The magnetization curve of a spin-½ Heisenberg strip with three sites, two triangles and four squares per cell

Each cell n ∈ ℤ has spins aₙ, bₙ and cₙ of length ½ (ħ = 1), and

H = H₀ − h Sᶻ_total, with H₀ = Σₙ [aₙ·bₙ + bₙ·cₙ + aₙ·aₙ₊₁ + cₙ·cₙ₊₁ + aₙ·bₙ₊₁ + bₙ·cₙ₊₁ + cₙ·aₙ₊₁].

Bound M, the ground state's Sᶻ per cell, for h ≥ 0.

Bounds on energies, M and h are rounded outwards (lower ones down, upper ones up). Widths come from the printed bounds.

Let e(h) be the ground-state energy per cell. At h = 2, the translates of

K = 0.25 a₁·b₁ + 0.75 a₂·b₂ + 0.75 b₁·c₁ + 0.25 b₂·c₂ + a₁·a₂ + c₁·c₂ + a₁·b₂ + b₁·c₂ + c₁·a₂ − aᶻ₁ − aᶻ₂ − bᶻ₁ − bᶻ₂ − cᶻ₁ − cᶻ₂

add up to H. The lowest sectors of K begin at −2.305 for total Sᶻ = 0 (20 states), −2.718 for 1 (15), −2.404 for 2 (6) and −1.25 for 3 (1). So e(2) ≥ −2.718.

Below, L ≤ e comes in the same way from clusters of up to ten spins, with the best added operator that cancels between translates. These are separate certificates, which are not printed, and L(2) = −2.343 improves on the bound from K. A matrix-product state with ⟨H₀⟩ ≤ ε and magnetization m (both rounded safely) gives e ≤ U = ε − hm, rounded up. Reversing all spins shows that M ≥ 0 for h > 0. A ground state at h is a trial state at h′, so (h′ − h)M ≤ U(h) − L(h′), and the best h′ on each side gives the last column. A cluster certificate proves M = 1.5 for h > 4.001.

h | ε | m | U | L | proved M
0 | −1.6123 | 0 | −1.6123 | −1.681 | within ±0.20
0.4 | −1.578 | 0.1081 | −1.6212 | −1.694 | 0 to 0.37
0.8 | −1.4414 | 0.3308 | −1.706 | −1.767 | 0.03 to 0.53
1.2 | −1.2908 | 0.5 | −1.8908 | −1.931 | 0.30 to 0.57
1.6 | −1.2908 | 0.5 | −2.0908 | −2.128 | 0.40 to 0.64
2 | −1.101 | 0.5976 | −2.2962 | −2.343 | 0.45 to 0.82
2.4 | −0.7412 | 0.7619 | −2.5697 | −2.628 | 0.56 to 0.95
2.8 | −0.3586 | 0.9091 | −2.904 | −2.949 | 0.70 to 1.08
3.2 | 0.037 | 1.0413 | −3.2951 | −3.337 | 0.86 to 1.18
3.6 | 0.4758 | 1.17 | −3.7362 | −3.766 | 0.99 to 1.29
4 | 1.75001 | 1.5 | −4.24999 | −4.25001 | 1.20 to 1.5
4.4 | 1.75 | 1.5 | −4.85 | −4.85 | 1.5

The trial states stay at m ≈ 1/2 (1/3 of saturation) from h = 1.2 to 1.6, but with U − L up to 0.0402 there, M is held only loosely. The trial state at h = 1.2 has, averaged over n, ⟨aᶻₙ⟩ = 0.040, ⟨bᶻₙ⟩ = 0.419, ⟨cᶻₙ⟩ = 0.040, ⟨aₙ·bₙ⟩ = −0.093, ⟨bₙ·cₙ⟩ = −0.093, ⟨aₙ·aₙ₊₁⟩ = −0.272, ⟨cₙ·cₙ₊₁⟩ = −0.272, ⟨aₙ·bₙ₊₁⟩ = −0.059, ⟨bₙ·cₙ₊₁⟩ = −0.059 and ⟨cₙ·aₙ₊₁⟩ = −0.440.

At h = 1.6, the rows 0.8 and 2 give (−1.767 + 2.0908)/0.8 ≤ M ≤ (−2.0908 + 2.343)/0.4. That interval depends on the cluster (a run of sites in the order a₁, b₁, c₁, a₂, …) as follows. The row a₁…c₂ beats the −2.718 of K on the same cluster, because K has only simple weights and no other added operator.

best of up to three clusters of each length, by the sum of both L | L(0.8) | L(2) | M(1.6) | width, as a part of saturation | time
a₁…c₂ | −2.25001 | −2.707 | 0 to 1.5 | 100% | 0.1 s
a₁…a₃ | −2.023 | −2.52 | 0.08 to 1.08 | 67% | 0.2 s
a₁…b₃ | −1.891 | −2.481 | 0.24 to 0.98 | 49% | 0.4 s
a₁…c₃ | −1.794 | −2.364 | 0.37 to 0.69 | 21% | 1 s
first table (up to 10 spins) | −1.767 | −2.343 | 0.40 to 0.64 | 16% | 9 s

The rounded table can't prove an exactly flat plateau, but it limits how wide one can be. A state of magnetization M has ⟨H₀⟩ ≥ L + hM for every row of the first table. To be a ground state it must lie at or below every trial energy, which is possible only between the fields listed here for chosen values of M.

M | ⟨H₀⟩ ≥ | lowest h | highest h
0 | −1.681 | 0 | (−1.4414 + 1.681)/0.3308 ≤ 0.73
1/2 | −1.328 | (−1.328 + 1.4414)/(0.5 − 0.3308) ≥ 0.67 | (−0.7412 + 1.328)/(0.7619 − 0.5) ≤ 2.25
1 | −0.137 | (−0.137 + 0.7412)/(1 − 0.7619) ≥ 2.53 | (0.4758 + 0.137)/(1.17 − 1) ≤ 3.61